Ising model on the breathing kagome lattice, with J₁, J₂, J₃, W and h

The infinite breathing kagome lattice has sites (0,0), (2,0), (0,2), repeated with periods (5,0) and (0,5), with metric R² = x² + xy + y². Each site has a spin σ = ±1, and H = Σ J σᵢσⱼ + Σ W σᵢσⱼσₖ − Σ h σᵢ, counting each pair once, with couplings labelled by symmetry class. W acts on every image of the equilateral triangle (0,0), (2,0), (0,2) (1/3 per site).

class | R² | example | pairs per site
1 | 4 | (0,0) to (2,0) | 1
2 | 9 | (−3,0) to (0,0) | 1
3 | 19 | (−3,0) to (0,2) | 2

Bound the ground-state energy per site, E₀, for (J₁, J₂, J₃, W, h) = (3, −2, 1, 1, 1), (−6, 3, 3, 2, 1) and (3, 1, −1, 1, 1).

With spatial averages M = ⟨σ⟩, C = ⟨σᵢσⱼ⟩ and T = ⟨σᵢσⱼσₖ⟩, the energy per site is E = J₁C₁ + J₂C₂ + 2J₃C₃ + (1/3)WT − hM. An inequality that holds in every state of a small cluster can be averaged over all the cluster's symmetry images. That makes it a linear constraint on these moments in any configuration, periodic or not. Below, a, b, c, … are the values on a cluster's sites, in order, and brackets give the classes of their pairs. Each step adds a constraint that the last optimum violates, and minimizes E again. The steps were picked from a wider search, with the final certificate known.

For (3, −2, 1, 1, 1), E = −M + 3C₁ − 2C₂ + 2C₃ + (1/3)T. Term by term, E ≥ −25/3 at the moments (M, C₁, C₂, C₃, T) = (1, −1, 1, −1, −1).
On the pair a (0,0), b (2,0) [in class 1], L₁ = ⟨(1−a)(1−b)⟩ = 1 − 2M + C₁ ≥ 0. It was −2 at the last optimum; now linear programming gives E ≥ −22/3 at (0, −1, 1, −1, −1).
On the equilateral triangle a (0,0), b (2,0), c (0,2) [all pairs in class 1], ⟨(a+b+c)²⟩ = 3 + 6C₁ ≥ 1, as the sum is odd, so L₂ = 1 + 3C₁ ≥ 0. It was −2; now E ≥ −17/3 at (1/3, −1/3, 1, −1, −1).
On (−3,0), (0,2) [in class 3], L₃ = ⟨(1−a)(1−b)⟩ = 1 − 2M + C₃ ≥ 0. It was −2/3; now E ≥ −16/3 at (0, −1/3, 1, −1, −1).
On (−3,0), (0,0), (0,2) [bc in class 1; ab in 2; ac in 3], (a−b+c)² ≥ 1 gives L₄ = 1 − C₁ − C₂ + C₃ ≥ 0. It was −2/3; now E ≥ −13/3 at (1/3, −1/3, 1, −1/3, −1).
The certificate is E + 13/3 = (3/2)L₂ + (1/2)L₃ + (3/2)L₄ + (1/2)(1 − C₂) + (1/3)(1 + T), in which no term is negative. From above, a search of periodic cells suggests σ = −1 only where x − y ≡ 0 mod 3 (9-site cell). Per cell 6 of 9, 0 of 9 and 12 of 18 pairs are antiparallel, which matches the optimum, so E₀ = −13/3.
Relative to the ordering energy (a uniformly random configuration’s energy minus this one’s), 13/3, the gap went 92%, 69%, 31%, 23%, 0, and dropping one constraint reopens it to 69% (L₂) or 23% (L₄). Dropping just L₃ costs nothing. For general couplings the multipliers are (2J₁ + 4J₃ − h)/6 on L₂, h/2 on L₃, (4J₃ − h)/2 on L₄, (h − 2J₂ − 4J₃)/2 on (1 − C₂) and W/3 on (1 + T). Varying J₃ alone, the proof holds for 1/4 ≤ J₃ ≤ 5/4.

For (−6, 3, 3, 2, 1), E = −M − 6C₁ + 3C₂ + 6C₃ + (2/3)T. With L₁ to L₄, E ≥ −47/3 at (0, 1, −1, −1, −1).
On (5,0), (0,2), (2,5) [all pairs in class 3], (a+b+c)² ≥ 1 gives L₅ = 1 + 3C₃ ≥ 0. It was −2; now E ≥ −12 at (1/3, 1, −1, −1/3, −1).
On the sites of L₄, (a+b−c)² ≥ 1 gives L₆ = 1 − C₁ + C₂ − C₃ ≥ 0. It was −2/3; now E ≥ −10 at (1/3, 1, −1/3, −1/3, −1).
On (0,0), (2,0), (0,2), add these lines, whose means follow the arrows:
  −(a + b + c) → −3M
  −(ab + ac + bc) → −3C₁
  3abc → 3T
Over 2³ states the least sum is −3, so L₇ = 1 − M − C₁ + T ≥ 0. It was −4/3; now E ≥ −82/9 at (1/3, 1, −1/3, −1/3, 1/3).
The certificate is E + 82/9 = (1/6)L₃ + (53/18)L₅ + 3L₆ + (2/3)L₇ + (7/3)(1 − C₁). Take σ = −1 only where x − y ≡ 0, 2, 13 mod 15 (9-site cell). Per cell 0 of 9, 6 of 9 and 12 of 18 pairs are antiparallel, which matches the optimum, so E₀ = −82/9.
Relative to the ordering energy, 82/9, the gap went 72%, 32%, 9.8%, 0, and dropping one constraint reopens it to 2.4% (L₃), 65% (L₅), 22% (L₆) or 9.8% (L₇). As T = 1/3 − (1/2)L₃ + (1/6)L₅ + L₇ − (1 − C₁), any configuration within ε of E₀ has 1/3 − 3ε ≤ T ≤ 1/3 + (3/2)ε.

For (3, 1, −1, 1, 1), E = −M + 3C₁ + C₂ − 2C₃ + (1/3)T. With L₁ to L₇, E ≥ −4 at (1/3, −1/3, −1/3, 1, −1).
The certificate is E + 4 = (1/2)L₁ + (7/6)L₂ + L₆ + (1 − C₃) + (1/3)(1 + T). Take σ = −1 only where x − y ≡ 0, 7, 8 mod 15 (9-site cell). Per cell 6 of 9, 6 of 9 and 0 of 18 pairs are antiparallel, which matches the optimum, so E₀ = −4.
Relative to the ordering energy, 4, dropping one constraint reopens the gap to 11% (L₁), 58% (L₂) or 17% (L₆). The simpler choice of σ = −1 only where x ≡ 2 mod 5 (3-site cell) has moments (1/3, −1/3, −1/3, −1/3, −1), so the certificate's nonzero terms are L₆ = 4/3 and 1 − C₃ = 4/3, and it lies 4/3 + 4/3 = 8/3 above the lower bound.

The searches whose results were kept took 0.4 s.